Bottom of the lowest band, from local energies, in a simple cubic lattice with space group P4̄3m

A particle in the infinite continuum has H = −∇² + V, where

V = 0.1 C₁ + 0.5 C₂ + 0.1 C₃
C₁ = cos(x + y) + cos(x − y) + cyclic
C₂ = sin x sin y sin z
C₃ = cos 2x cos y + cos 2x cos z + cyclic

Lengths are in units of a/2π and energies of (2πħ/a)²/2m, for a cube of side a. Reciprocal vectors G = (h, j, l) have integer entries, and |G|² = h² + j² + l². Bound the least energy E₀, which is measured from V's mean. “+ cyclic” adds the two images, under x → y → z → x, of all the terms before it in its sum.

Bounds are rounded outwards (lower ones down, upper ones up). Percentages come from the printed numbers.

Term by term V ≥ −(0.1×6 + 0.5×1 + 0.1×6) = −1.7, and subdividing the cell proves V ≥ v = −0.558. To improve on E₀ ≥ −0.558, write H = (∇ + ∇S)†·(∇ + ∇S) + ε, with S real and periodic. Here ε = V + ∇²S − |∇S|² is the local energy of exp(−S). The first term is nonnegative and annihilates exp(−S), so min ε ≤ E₀ ≤ max ε (Barta).

Build S from C₁, C₂ and C₃. Each symmetrized wave C below has −∇²C = tC, so its coefficient in ∇Cᵢ·∇Cⱼ is that in CᵢCⱼ times (tᵢ + tⱼ − t)/2.

wave | t | size at most
C₁ | 2 | 6
C₂ | 3 | 1
C₃ | 5 | 6
C₄ = cos x + cos y + cos z | 1 | 3
C₅ = cos x cos y cos z | 3 | 1
C₆ = cos 2x + cos 2y + cos 2z | 4 | 3
C₇ = cos 2x cos y cos z + cyclic | 6 | 3
C₈ = sin 2x sin y sin z + cyclic | 6 | 3
C₉ = cos(2x + 2y) + cos(2x − 2y) + cyclic | 8 | 6
C₁₀ = cos 3x + cos 3y + cos 3z | 9 | 3
C₁₁ = cos 2x cos 2y cos z + cyclic | 9 | 3
C₁₂ = sin 2x sin 2y sin z + cyclic | 9 | 3
C₁₃ = cos 3x cos y + cos 3x cos z + cyclic | 10 | 6
C₁₄ = cos 3x cos y cos z + cyclic | 11 | 3
C₁₅ = cos 2x cos 2y cos 2z | 12 | 1
C₁₆ = cos 3x cos 2y + cos 3x cos 2z + cyclic | 13 | 6
C₁₇ = cos 3x cos 2y cos z + cos 3x cos y cos 2z + cyclic | 14 | 6
C₁₈ = sin 3x sin 2y sin z + sin 3x sin y sin 2z + cyclic | 14 | 6
C₁₉ = cos 4x + cos 4y + cos 4z | 16 | 3
C₂₀ = cos 4x cos y cos z + cyclic | 18 | 3
C₂₁ = cos(3x + 3y) + cos(3x − 3y) + cyclic | 18 | 6
C₂₂ = cos 4x cos 2y + cos 4x cos 2z + cyclic | 20 | 6

C₁² = 3 + 2 C₁ + 2 C₆ + 4 C₇ + (1/2) C₉, so |∇C₁|² = 6 + 2 C₁ − 4 C₇ − C₉
C₁C₂ = (1/2) C₁₂, so ∇C₁·∇C₂ = −C₁₂
C₁C₃ = C₄ + 6 C₅ + (3/2) C₃ + C₁₀ + 2 C₁₁ + 2 C₁₄ + (1/2) C₁₆, so ∇C₁·∇C₃ = 3 C₄ + 12 C₅ + (3/2) C₃ − C₁₀ − 2 C₁₁ − 4 C₁₄ − (3/2) C₁₆
C₂² = 1/8 − (1/8) C₆ + (1/16) C₉ − (1/8) C₁₅, so |∇C₂|² = 3/8 − (1/8) C₆ − (1/16) C₉ + (3/8) C₁₅
C₂C₃ = −(1/2) C₈ + (1/4) C₁₈, so ∇C₂·∇C₃ = −(1/2) C₈ − (3/4) C₁₈
C₃² = 3/2 + (3/4) C₁ + (1/2) C₆ + 2 C₇ + (1/2) C₉ + (1/2) C₁₃ + 3 C₁₅ + C₁₇ + (1/2) C₁₉ + C₂₀ + (1/4) C₂₁ + (1/4) C₂₂, so |∇C₃|² = 15/2 + 3 C₁ + (3/2) C₆ + 4 C₇ + (1/2) C₉ − 3 C₁₅ − 2 C₁₇ − (3/2) C₁₉ − 4 C₂₀ − C₂₁ − (5/4) C₂₂

For S = s₁C₁ + s₂C₂ + s₃C₃, ε has mean −6 s₁² − 0.375 s₂² − 7.5 s₃², and its terms include C₁ times 0.1 − 2 s₁ − 2 s₁² − 3 s₃², C₂ times 0.5 − 3 s₂ and C₃ times 0.1 − 5 s₃ − 3 s₁s₃.

The coefficients 0.05, 1/6 and 0.02 would make ∇²S cancel V. Tuned for a term-by-term estimate, S = 0.047 C₁ + 0.16 C₂ + 0.019 C₃ gives
ε = −0.0255615 + 0.000499 C₁ + 0.02 C₂ + 0.002321 C₃ − 0.005358 C₄ − 0.021432 C₅ + 0.0026585 C₆ + 0.007392 C₇ + 0.00304 C₈ + 0.0036285 C₉ + 0.001786 C₁₀ + 0.003572 C₁₁ + 0.01504 C₁₂ + 0.007144 C₁₄ − 0.008517 C₁₅ + 0.002679 C₁₆ + 0.000722 C₁₇ + 0.00456 C₁₈ + 0.0005415 C₁₉ + 0.001444 C₂₀ + 0.000361 C₂₁ + 0.00045125 C₂₂.
The waves add up to at most 0.28521 in size, so E₀ ≥ −0.3108.

Tuned for the true minimum, S = 0.039 C₁ + 0.16 C₂ + 0.02 C₃ gives
ε = −0.021726 + 0.017758 C₁ + 0.02 C₂ − 0.00234 C₃ − 0.00468 C₄ − 0.01872 C₅ + 0.0026 C₆ + 0.004484 C₇ + 0.0032 C₈ + 0.002921 C₉ + 0.00156 C₁₀ + 0.00312 C₁₁ + 0.01248 C₁₂ + 0.00624 C₁₄ − 0.0084 C₁₅ + 0.00234 C₁₆ + 0.0008 C₁₇ + 0.0048 C₁₈ + 0.0006 C₁₉ + 0.0016 C₂₀ + 0.0004 C₂₁ + 0.0005 C₂₂.
Subdivision proves −0.0621 ≤ ε ≤ 0.133 everywhere.

Since min ε is concave in S, it can be maximized numerically, and then proved by subdivision. The listed waves join S in order of their terms' sizes in the last ε above. The shortfall is measured from the upper end of −0.02652 ≤ E₀ ≤ −0.02651, which Ritz's method and a Schur complement give in 729 fully symmetric functions (the ground state is positive, so it has that symmetry).

waves in S | rounded coefficients of C₁, C₂, C₃ | E₀ ≥ | relative shortfall | time
C₁, C₂ and C₃ | 0.039, 0.16, 0.020 | −0.0578 | 118% | 0.9 s
+ C₁₂, C₁₈ | 0.043, 0.16, 0.020 | −0.0459 | 73% | 0.4 s
+ C₅, C₉, C₁₄ | 0.045, 0.16, 0.020 | −0.0403 | 52% | 0.4 s
+ C₄, C₇, C₈, C₁₁, C₁₆ | 0.047, 0.17, 0.020 | −0.0359 | 35% | 0.5 s
+ C₆, C₁₀, C₁₃, C₁₅, C₁₇, C₁₉, C₂₀, C₂₁, C₂₂ | 0.047, 0.17, 0.019 | −0.0280 | 5.6% | 0.6 s

The dual of the first row minimizes the energy over densities subject only to the uncertainty relation ⟨−∇²⟩ ≥ ⟨C₁⟩²/⟨6 + 2 C₁ − 4 C₇ − C₉⟩ and those for other mixtures of C₁, C₂ and C₃. These means are uncertified:

mean of | relaxed density | ground state
C₁ | −0.40 | −0.25
C₂ | −0.082 | −0.041
C₃ | −0.22 | −0.05
−∇² | 0.046 | 0.025

Second-order perturbation theory gives −0.1²×3/2 − 0.5²×(1/8)/3 − 0.1²×(3/2)/5 ≈ −0.02842, which is provably too low, by about 7.2% of |E₀|.